Band bottom of a base-centred orthorhombic array of antidots with space group Cmcm

A particle in the infinite continuum has H = −∇²/(4π²) + V. The cell is spanned by perpendicular vectors of lengths 1, 0.8 and 1.25, with the extra translation (1/2, 1/2, 0). With centres in fractional coordinates, V = 3 in balls of radius 0.17 centred at (0, 0.45, 3/4) and (0, 0.55, 1/4); and V = 0 elsewhere. Bound its least energy E₀.

Bounds are rounded outwards (lower ones down, upper ones up), and each term in a sum's upper bound is rounded up. Percentage widths come from the printed numbers.

The balls fill f = 4×(4π/3)×0.17³ ≈ 0.08231811 of the cell. So ⟨V⟩ ≈ 0.24695, its variance is σ² ≈ 0.679877, and 0 ≤ E₀ ≤ 0.2470. Wave vectors are listed in the reciprocal basis, so exp(2πi G·r) is periodic for integers G = (h, j, l) with h + j even, and |G|² = h² + 1.5625j² + 0.64l². The ground state is periodic, and every wave but the constant has kinetic energy t = |G|² ≥ 0.64. Temple's bound is ⟨V⟩ − σ²/(0.64 − ⟨V⟩) ≥ −1.49, no better than min V. Capping all those t at 0.64 lowers H to 0.64 + V minus 0.64 times the projector on the constant. So E is a lower bound if 0.64 + V − E is positive, with harmonic mean at least 0.64. At E = 0.0439 that mean is 1/(0.08231811/3.5961 + 0.91768189/0.5961) ≈ 0.64005.

The Fourier coefficients are V(G) = V f F S, where F = 3(sin x − x cos x)/x³ at x = 2π|G| × radius, and S is the mean of exp(−2πi G·r) over the centres. Let w sum |V(G)|² over a set of equivalent G, so that by Parseval the w total σ². Among the first shells, it vanishes for (0, 0, 1), (2, 0, 1) and (0, 0, 3). Off the constant, H ≥ t, so by the Schur complement any E below 0.64 with Σ w/(t − E) ≤ ⟨V⟩ − E is a lower bound. Try E = 0.0798, with F and w calculated from unrounded values:

G | count | t | x | F | S | w | w/(t − 0.0798) ≤
(0, 0, 2) | 2 | 2.56 | 1.71 | 0.737 | −1 | 0.066215 | 0.02670
(1, 1, 0) | 4 | 2.5625 | 1.71 | 0.737 | −0.951 | 0.11971 | 0.04822
(1, 1, 1) | 8 | 3.2025 | 1.91 | 0.679 | 0.309 | 0.02149 | 0.00689
(2, 0, 0) | 2 | 4 | 2.14 | 0.612 | 1 | 0.045690 | 0.01166
(1, 1, 2) | 8 | 5.1225 | 2.42 | 0.525 | 0.951 | 0.12172 | 0.02414

The remaining 0.30505, or 45% of σ², has t ≥ 6.25 and adds at most 0.04944. The total, 0.16705, is under ⟨V⟩ − E ≥ 0.16715, so E₀ ≥ 0.0798, which beats 0.0439.

Now keep all waves below t = Λ, and write [g] for a function's matrix in them. Schur's bound subtracts ([V²] − [V]²)/(Λ − E) from [V]. Capping the kinetic energy at Λ replaces [V] by [1/(Λ + V − E)]⁻¹ − Λ + E, since a positive g is at least [1/g]⁻¹. Either way, E is a lower bound if t plus that matrix has no eigenvalue below E.

waves | Λ | Ritz (upper) | Schur | capped | width/(⟨V⟩ − E₀) | time
1 | 0.640 | 0.25 | −0.41 | 0.04 | 238% | 5 ms
17 | 4 | 0.184 | 0.106 | 0.134 | 57% | 6 ms
43 | 8.32 | 0.163 | 0.147 | 0.149 | 16% | 8 ms
157 | 17.6 | 0.1602 | 0.1545 | 0.1551 | 5.8% | 38 ms
399 | 33.3 | 0.1592 | 0.1571 | 0.1572 | 2.3% | 0.3 s
979 | 61.6 | 0.15878 | 0.15791 | 0.15794 | 0.95% | 2.6 s

So 0.15794 ≤ E₀ ≤ 0.15878. The table's percentages take ⟨V⟩ − E₀ as 0.08817. From 157 waves on, the width falls about as Λ^−1.4. The Ritz state has kinetic energy 0.057, and 3.4% of its weight in the balls, which fill 8.2%.

Second-order perturbation theory has Σw/t ≈ 0.025865 + 0.046716 + 0.006710 + 0.011423 + 0.023762, plus at most 0.04881. Its energy, in [0.0836, 0.1325], is provably too low.

At other strengths:

V scaled by | ⟨V⟩ | capped, one wave | E₀ from 399 waves
−1 | −0.2470 | −2.4252 | [−0.4965, −0.4881]
0.25 | 0.0617 | 0.0290 | [0.05411, 0.05431]
1 | 0.2470 | 0.0439 | [0.1572, 0.1592]
4 | 0.9878 | 0.0502 | [0.301, 0.313]